Building the Kantorovich potential of three electrons on 10 sites of a kagome lattice

A finite lattice model has three electrons, at most one per site. Along two unit vectors at 60°, the sites are A (2,0), B (1,1), C (0,2), D (1,2), E (2,2), F (1,3), G (0,4), H (1,4), J (2,4), K (1,5):

    A
   B
  C D E
     F
    G H J
       K

The gate-screened pair energy 120(1/r − 1/√(r² + 9)) is rounded to w = 82, 35, 27, 15, 12, 8, 8, 6, 4 at squared distances r² = 1, 3, 4, 7, 9, 12, 13, 16, 21. The mean occupations are ρ = A 0.05, B 0.05, C 0.1, D 0.1, E 0.15, F 0.3, G 0.3, H 0.75, J 0.85, K 0.35. A plan is a mixture of configurations (lists of occupied sites) with these means, and V is the least mean repulsion of any plan. No quantum state with these occupations has less.

The pair energies are
   B  C  D  E  F  G  H  J  K
A 82 27 35 27 15  8  8  6  4
B    82 82 35 27 15 12  8  6
C       82 27 35 27 15  8  8
D          82 82 35 27 15 12
E             82 27 35 27 15
F                82 82 35 27
G                   82 27 35
H                      82 82
J                         82

Given any potential u on the sites, call a configuration's repulsion minus its sum of u its net energy. If c is the lowest of the 120 net energies, averaging gives V ≥ c + Σ u_i ρ_i. Start from the Hartree potential Σ_{j≠i} w_ij ρ_j, rounded: u = A 34, B 56, C 57, D 99, E 101, F 151, G 133, H 158, J 116, K 155. The lowest is EGK, with c = 77 − 101 − 133 − 155 = −312, so V ≥ −312 + 391.8 = 79.8.

If every lowest configuration has at most k electrons in a set S, but ρ(S) > k, raising u on S by δ gains δ(ρ(S) − k), until a fuller configuration ties. Each step scans many sets for an S with a large gain. It lists the configurations that are lowest, then one that ties with them soonest and its present net energy. A site written twice counts double, and is raised by 2δ.
1. S = GHJ has ρ = 1.9 but gets 1 from EGK. DGJ has 2 there, at 77 − 99 − 133 − 116 = −271, so δ = 41. Now u = (34, 56, 57, 99, 101, 151, 174, 199, 157, 155), c = −353, V ≥ 116.7.
2. S = ABCEFHJK has ρ = 2.6 but gets at most 2 from DGJ, EGK. EHK has 3 there, at 132 − 101 − 199 − 155 = −323, so δ = 30. Now u = (64, 86, 87, 99, 131, 181, 174, 229, 187, 185), c = −413, V ≥ 134.7.
3. S = ADHJ has ρ = 1.75 but gets at most 1 from EGK, EHK. EHJ has 2 there, at 144 − 131 − 229 − 187 = −403, so δ = 10. Now u = (74, 86, 87, 109, 131, 181, 174, 239, 197, 185), c = −423, V ≥ 142.2.
4. S = ACFGHJK has ρ = 2.7 but gets 2 from EHJ, EHK. FJK has 3 there, at 144 − 181 − 197 − 185 = −419, so δ = 4. Now u = (78, 86, 91, 109, 131, 185, 178, 243, 201, 189), c = −431, V ≥ 145.
5. S = ABD has ρ = 0.2 but gets none from EHJ, EHK, FJK, GHJ. DHJ has 1 there, at 124 − 109 − 243 − 201 = −429, so δ = 2. Now u = (80, 88, 91, 111, 131, 185, 178, 243, 201, 189), c = −431, V ≥ 145.4.
6. S = ABCFH has ρ = 1.25 but gets 1 from DHJ, EHJ, EHK, FJK, GHJ. BHJ has 2 there, at 102 − 88 − 243 − 201 = −430, so δ = 1. Now u = (81, 89, 92, 111, 131, 186, 178, 244, 201, 189), c = −432, V ≥ 145.65.
7. S = ABCDEFG has ρ = 1.05 but gets 1 from BHJ, CHJ, DHJ, EHJ, EHK, FHJ, FJK, GHJ. EGJ has 2 there, at 81 − 131 − 178 − 201 = −429, so δ = 3. Now u = (84, 92, 95, 114, 134, 189, 181, 244, 201, 189), c = −435, V ≥ 145.8.
8. S = A has ρ = 0.05 but gets none from BHJ, CHJ, DHJ, EGJ, EHJ, EHK, FHJ, FJK, GHJ. AHJ has 1 there, at 96 − 84 − 244 − 201 = −433, so δ = 2. Now u = (86, 92, 95, 114, 134, 189, 181, 244, 201, 189), c = −435, V ≥ 145.9.
9. S = AABBCCDDEFFGGHK has ρ = 3.05 but gets at most 3 from AHJ, BHJ, CHJ, DHJ, EGJ, EHJ, EHK, FHJ, FJK, GHJ. FHK has 4 there, at 191 − 189 − 244 − 189 = −431, so δ = 4. Now u = (94, 100, 103, 122, 138, 197, 189, 248, 201, 193), c = −447, V ≥ 146.1.

The lowest configurations can now be mixed into ρ, and such a plan attains the bound:
probability | configuration | repulsion | sum of u
0.25 | GHJ | 82 + 27 + 82 = 191 | 638
0.2 | FJK | 35 + 27 + 82 = 144 | 591
0.1 | CHJ | 15 + 8 + 82 = 105 | 552
0.1 | DHJ | 27 + 15 + 82 = 124 | 571
0.1 | EHK | 35 + 15 + 82 = 132 | 579
0.05 | AHJ | 8 + 6 + 82 = 96 | 543
0.05 | BHJ | 12 + 8 + 82 = 102 | 549
0.05 | EGJ | 27 + 27 + 27 = 81 | 528
0.05 | FHJ | 82 + 35 + 82 = 199 | 646
0.05 | FHK | 82 + 27 + 82 = 191 | 638
Hence V = 0.25·191 + 0.2·144 + 0.1·105 + 0.1·124 + 0.1·132 + 0.05·96 + 0.05·102 + 0.05·81 + 0.05·199 + 0.05·191 = 146.1, which is 49.69 below the mean field, Σ_{i<j} w_ij ρ_i ρ_j ≈ 195.79. Relative to that 49.69, the gap was 133% initially, 23% after step 2, 1.4% after step 5, 0.60% after step 7 and 0.40% after step 8.

A state with this density exceeds V by its mean net energy above c. The next configurations are AGJ (4 above), EGK (4 above), EHJ (4 above), FGJ (4 above), DHK (5 above) and AHK (6 above), which ties with one other. So any state with this density, quantum or classical, whose repulsion is at most 146.5 has at least 90% of its probability on the ten lowest ones.